Ground-state phase diagram of the Ising model on the star lattice

The infinite star lattice has sites (0,−5), (−5,0), (5,0), (3,1), (1,3), (0,5), repeated with periods (4,4) and (−4,8), with metric R² = x² + xy + y². Each site has a spin σ = ±1, and H = Σ J σᵢσⱼ − Σ h σᵢ, counting each pair once, with couplings labelled by symmetry class.

class | R² | example | pairs per site
1 | 3 | (5,0) to (3,1) | 1
2 | 4 | (3,1) to (1,3) | 1/2
3 | 13 | (5,0) to (1,3) | 2

Bound the ground-state energy per site, E₀, for all real J₁, J₂, J₃ and h.

With spatial averages M = ⟨σ⟩ and C = ⟨σᵢσⱼ⟩, the energy per site is E = −hM + J₁C₁ + (1/2)J₂C₂ + 2J₃C₃. An inequality that holds in every state of a small cluster can be averaged over all the cluster's symmetry images. That makes it a linear constraint on these moments in any configuration, periodic or not. Below, a, b, c, … are the values on a cluster's sites, in order, and brackets give the classes of their pairs. A star marks the image under reversal of all spins.

On the pair a (5,0), b (1,3) [in class 3], L₁ = ⟨(1−a)(1−b)⟩ = 1 − 2M + C₃ ≥ 0.
On (3,1), (1,3) [in class 2], L₂ = ⟨(1−a)(1−b)⟩ = 1 − 2M + C₂ ≥ 0.
On (5,0), (3,1) [in class 1], L₃ = ⟨(1−a)(1−b)⟩ = 1 − 2M + C₁ ≥ 0.
On the triangle a (5,0), b (3,1), c (1,3) [ab in class 1; bc in 2; ac in 3], ⟨(a−b+c)²⟩ = 3 − 2C₁ − 2C₂ + 2C₃ ≥ 1, as the sum is odd, so L₄ = 1 − C₁ − C₂ + C₃ ≥ 0.
On the sites of L₄, (b+c−a)² ≥ 1 gives L₅ = 1 − C₁ + C₂ − C₃ ≥ 0.
On the sites of L₄, (a+b−c)² ≥ 1 gives L₆ = 1 + C₁ − C₂ − C₃ ≥ 0.
On (4,−1), (5,0), (1,3) [ab in 1; ac, bc in 3], (a+b−c)² ≥ 1 gives L₇ = 1 + C₁ − 2C₃ ≥ 0.
On the sites of L₇, (a+b+c)² ≥ 1 gives L₈ = 1 + C₁ + 2C₃ ≥ 0.
On the sites of L₄, (a+b+c)² ≥ 1 gives L₉ = 1 + C₁ + C₂ + C₃ ≥ 0.
On (4,−1), (5,0), (3,1) [all pairs in class 1], (a+b+c)² ≥ 1 gives L₁₀ = 1 + 3C₁ ≥ 0.
On a (4,−1), b (5,0), c (3,1), d (1,3) [ab, ac, bc in 1; cd in 2; ad, bd in 3], ⟨(a+b+c−d−1)²⟩ = 5 − 4M + 6C₁ − 2C₂ − 4C₃ ≥ 1, so L₁₁ = 2 − 2M + 3C₁ − C₂ − 2C₃ ≥ 0.
On the sites of L₁₁, ⟨(a+b+c+d−1)²⟩ = 5 − 8M + 6C₁ + 2C₂ + 4C₃ ≥ 1, so L₁₂ = 2 − 4M + 3C₁ + C₂ + 2C₃ ≥ 0.

These and their starred images enclose a polytope with 16 vertices, listed here up to reversal. As E is linear, its least value at a vertex bounds E₀ from below.

vertex | k with Lₖ = 0 | M | C₁ | C₂ | C₃ | E
I | 1, 2, 3, 4, 5, 6, 7, 11 | 1 | 1 | 1 | 1 | (2J₁ + J₂ + 4J₃ − 2h)/2
II | 1, 3, 4, 6, 8, 10, 11, 12 | 1/3 | −1/3 | 1 | −1/3 | (3J₂ − 2J₁ − 4J₃ − 2h)/6
III | 2, 3, 7, 10, 11, 12 | 1/3 | −1/3 | −1/3 | 1/3 | (4J₃ − 2J₁ − J₂ − 2h)/6
IV | 1, 1*, 2, 2*, 4, 5, 8, 9 | 0 | 1 | −1 | −1 | (2J₁ − J₂ − 4J₃)/2
V | 2, 2*, 5, 7, 9, 10 | 0 | −1/3 | −1 | 1/3 | (4J₃ − 2J₁ − 3J₂)/6
VI | 6, 7, 10, 11, 11* | 0 | −1/3 | 1/3 | 1/3 | (J₂ + 4J₃ − 2J₁)/6
VII | 8, 9, 10, 12, 12* | 0 | −1/3 | −1/3 | −1/3 | (−2J₁ − J₂ − 4J₃)/6
VIII | 2, 9, 10, 12 | 1/9 | −1/3 | −7/9 | 1/9 | (4J₃ − 6J₁ − 7J₂ − 2h)/18
IX | 1, 2, 3, 12 | 1/2 | 0 | 0 | 0 | −h/2
X | 1, 2, 8, 9, 12 | 1/5 | 1/5 | −3/5 | −3/5 | (2J₁ − 3J₂ − 12J₃ − 2h)/10

Periodic structures realize these:
I: σ = +1 everywhere.
II: σ = −1 only where x ≡ 0 mod 2 (6-site cell).
III: σ = −1 only where y ≡ 3 mod 4 (6-site cell).
IV: σ = −1 only where x − y ≡ 2 mod 3 (6-site cell).
V: σ = −1 only where x + 2y ≡ 4, 5 mod 6 (6-site cell).
VI: σ = −1 only where x − y ≡ 1, 2, 3 mod 8 (12-site cell).
VII: σ = −1 only where x + y ≡ 0, 3, 5 mod 8 (12-site cell).
VIII: σ = −1 only at (3,−4), (−1,−3), (4,−3), (7,0), (3,1), (−4,3), (−3,4), (0,5), with periods (12,0), (0,12) (18-site cell).
IX: σ = −1 only at (−1,−3), (4,−3), (7,0), (−4,3), (1,3), (1,8), with periods (8,8), (−8,16) (24-site cell).

No structure was found for X, so the bounds do not meet everywhere. At h = 2, J₁ = 1, J₂ = 1, J₃ = 1, for example, X and IV give −17/10 ≤ E₀ ≤ −3/2, a gap of 2.9% of the range of the realized vertices' energies (starred ones included), −3/2 to 11/2. A structure found away from the vertices narrows this gap. A realized vertex is a ground state wherever no adjacent vertex (in brackets) is lower, for example:
VII: 2J₂ ≥ h (II), 2J₂ + h ≥ 0 (II*), 8J₃ ≥ 2J₂ + h (VIII), 8J₃ + h ≥ 2J₂ (VIII*), 8J₁ ≥ 2J₂ + 8J₃ + 3h (X), 8J₁ + 3h ≥ 2J₂ + 8J₃ (X*).
VIII: J₂ + 2J₃ ≥ h (III), 4J₃ + h ≥ J₂ (V), 2J₂ + h ≥ 8J₃ (VII), 6J₁ + J₂ ≥ 16J₃ + h (X).
IX: 2J₁ + J₂ + 4J₃ ≥ h (I), 3J₂ + h ≥ 2J₁ + 4J₃ (II), 4J₃ + h ≥ 2J₁ + J₂ (III), 2J₁ + 3h ≥ 3J₂ + 12J₃ (X).

The last table starts from the box in which each moment has its own range, and admits the Lₖ by cluster size. It counts the region's vertices and those that a structure realizes. The searches whose results were kept took 0.01 s, with candidate clusters and inequalities already listed.

inequalities | vertices | realized | relative volume
none | 16 | 2 | 13.1
up to 2 sites | 9 | 3 | 3.27
up to 3 sites | 12 | 8 | 1.04
up to 4 sites | 16 | 14 | 1.00